A local average in the hard-core lattice gas on the bilayer kagome lattice

The infinite bilayer kagome lattice has sites A to F in each cell (x,y). The bonds are A–B, A–C, A–C(−1,0), A–E, A–E(0,−1), B–D, B–D(−1,0), B–F, B–F(0,−1), C–D, C–E, C–E(1,−1), D–F, D–F(1,−1), E–F and their translates, where a bare letter means cell 0. Each site holds n = 0 or 1 particles. The Boltzmann weight has a factor (1 − nᵢnⱼ) for each bond and (1/4)^nᵢ for each site. Bound ⟨nᵢ⟩ on site D, averaged over the lattice's symmetries, in any periodic Gibbs state.

Bounds are rounded outwards (lower ones down, upper ones up), and the gaps between them come from the printed numbers.

Averaging over lattice symmetries keeps a state Gibbs. In a Gibbs state any finite set of free sites has Boltzmann probabilities given its boundary (the Dobrushin–Lanford–Ruelle equations), but the boundary's distribution is unknown. So any quantity's average lies between its least and greatest conditional mean, and terms that average to zero by symmetry may be added to it first. The tables give these conditional means, with one boundary state for each distinct row of means, and in each ⟨X⟩ is the wanted average. Boundary states that break an exclusion, or leave the free sites no allowed state, cannot occur and are left out.

Let site 0 = A be free, with the boundary 1 = B, 2 = C, 3 = C(−1,0), 4 = E, 5 = E(0,−1). Take X = n₀, Y = (n₁ + n₂ + n₃ + n₄ + n₅)/5 and V = (n₂ + n₃ + n₄ + n₅)/4. By symmetry ⟨X⟩ = ⟨Y⟩ and ⟨X⟩ = ⟨V⟩.
boundary | odds 0:1 | X | Y | V | X − (1/2)(X − Y) | X − (2/7)(X − V)
00000 | 4:1 | 1/5 | 0 | 0 | 1/10 | 1/7
00001 | 1:0 | 0 | 1/5 | 1/4 | 1/10 | 0.071
00011 | 1:0 | 0 | 2/5 | 1/2 | 0.200 | 1/7
10000 | 1:0 | 0 | 1/5 | 0 | 1/10 | 0
10001 | 1:0 | 0 | 2/5 | 1/4 | 0.200 | 0.071
10011 | 1:0 | 0 | 3/5 | 1/2 | 0.300 | 1/7
X − (1/2)(X − Y) is least at 00000, 00001 and 10000, so ⟨X⟩ ≥ 1/10. X − (2/7)(X − V) is greatest at 00000, 00011 and 10011, so ⟨X⟩ ≤ 1/7.

Let sites 0 = C(−1,0) and 1 = A be free, with the boundary 2 = A(−1,0), 3 = D(−1,0), 4 = E(−1,0), 5 = E(0,−1), 6 = B, 7 = C, 8 = E. Take X = (n₀ + n₁)/2, Y = (n₂ + n₃ + n₄ + n₅ + n₆ + n₇ + n₈)/7, V = n₅ and W = (n₃ + n₆)/2. By symmetry ⟨X⟩ = ⟨Y⟩, ⟨X⟩ = ⟨V⟩ and ⟨X⟩ = ⟨W⟩.
boundary | odds 00:01:10 | X | Y | V | W | X − (7/20)(X − Y) − (1/20)(X − V) | X − (14/39)(X − Y) + (1/39)(X − V) + (4/39)(X − W)
0000000 | 4:1:1 | 1/6 | 0 | 0 | 0 | 1/10 | 5/39
0000001 | 4:0:1 | 1/10 | 1/7 | 0 | 0 | 0.110 | 5/39
0000100 | 4:0:1 | 1/10 | 1/7 | 0 | 1/2 | 0.110 | 0.077
0000101 | 4:0:1 | 1/10 | 2/7 | 0 | 1/2 | 0.160 | 5/39
0001000 | 1:0:0 | 0 | 1/7 | 1 | 0 | 1/10 | 0.026
0001001 | 1:0:0 | 0 | 2/7 | 1 | 0 | 0.150 | 0.077
0001100 | 1:0:0 | 0 | 2/7 | 1 | 1/2 | 0.150 | 0.026
0001101 | 1:0:0 | 0 | 3/7 | 1 | 1/2 | 0.200 | 0.077
0010001 | 1:0:0 | 0 | 2/7 | 0 | 0 | 1/10 | 0.103
0010100 | 1:0:0 | 0 | 2/7 | 0 | 1/2 | 1/10 | 0.051
0010101 | 1:0:0 | 0 | 3/7 | 0 | 1/2 | 0.150 | 0.103
0011001 | 1:0:0 | 0 | 3/7 | 1 | 0 | 0.200 | 5/39
0011101 | 1:0:0 | 0 | 4/7 | 1 | 1/2 | 0.250 | 5/39
X − (7/20)(X − Y) − (1/20)(X − V) is least at 0000000, 0001000 and two other rows, so ⟨X⟩ ≥ 1/10. X − (14/39)(X − Y) + (1/39)(X − V) + (4/39)(X − W) is greatest at 0000000, 0000001 and three other rows, so ⟨X⟩ ≤ 5/39.

Using every such identity gives a linear program for the boundary states' probabilities. Each row below adds one set of free sites, which replaces any that it contains. Gaps are relative to |⟨nᵢ⟩|, which is 0.111 at the last row's midpoint.
region added | unknowns | ⟨nᵢ⟩ ≥ | ⟨nᵢ⟩ ≤ | gap | time
each single site | 8 | 0.100 | 0.143 | 39% | 0.01 s
C(−1,0), A | 30 | 0.100 | 0.114 | 13% | 0.02 s
A, B | 41 | 0.100 | 0.114 | 13% | 0.03 s
E(0,−1), C(−1,0), A | 33 | 0.100 | 0.113 | 12% | 0.02 s
A, C, A(1,0) | 132 | 0.1065 | 0.1123 | 5.2% | 0.08 s
C(−1,0), D(−1,0), A, B | 165 | 0.1089 | 0.1119 | 2.7% | 0.1 s
E(0,−1), C(−1,0), D(−1,0), A, B | 253 | 0.1090 | 0.1119 | 2.6% | 0.2 s
C(0,−1), E(0,−1), A(1,−1), E(1,−1), A, C | 378 | 0.1103 | 0.1117 | 1.3% | 0.4 s
A, C, D, E, F, A(1,0), A(0,1) | 735 | 0.11053 | 0.11132 | 0.71% | 3 s
C(0,−1), D(0,−1), E(0,−1), F(0,−1), A(1,−1), A, B, C | 1,320 | 0.11053 | 0.11131 | 0.70% | 25 s

In row 7, the range is [0.0000, 0.1667] from one region and its own symmetries alone, [0.1032, 0.1139] with identities between single sites and [0.1084, 0.1122] with some of those between pairs. With the weight (1/4)^(nᵢ) changed to w^(nᵢ), row 7 gives [0.0643, 0.0649] at w = 1/10, [0.0881, 0.0896] at w = 1/6, [0.1338, 0.1398] at w = 2/5 and [0.1543, 0.1646] at w = 3/5.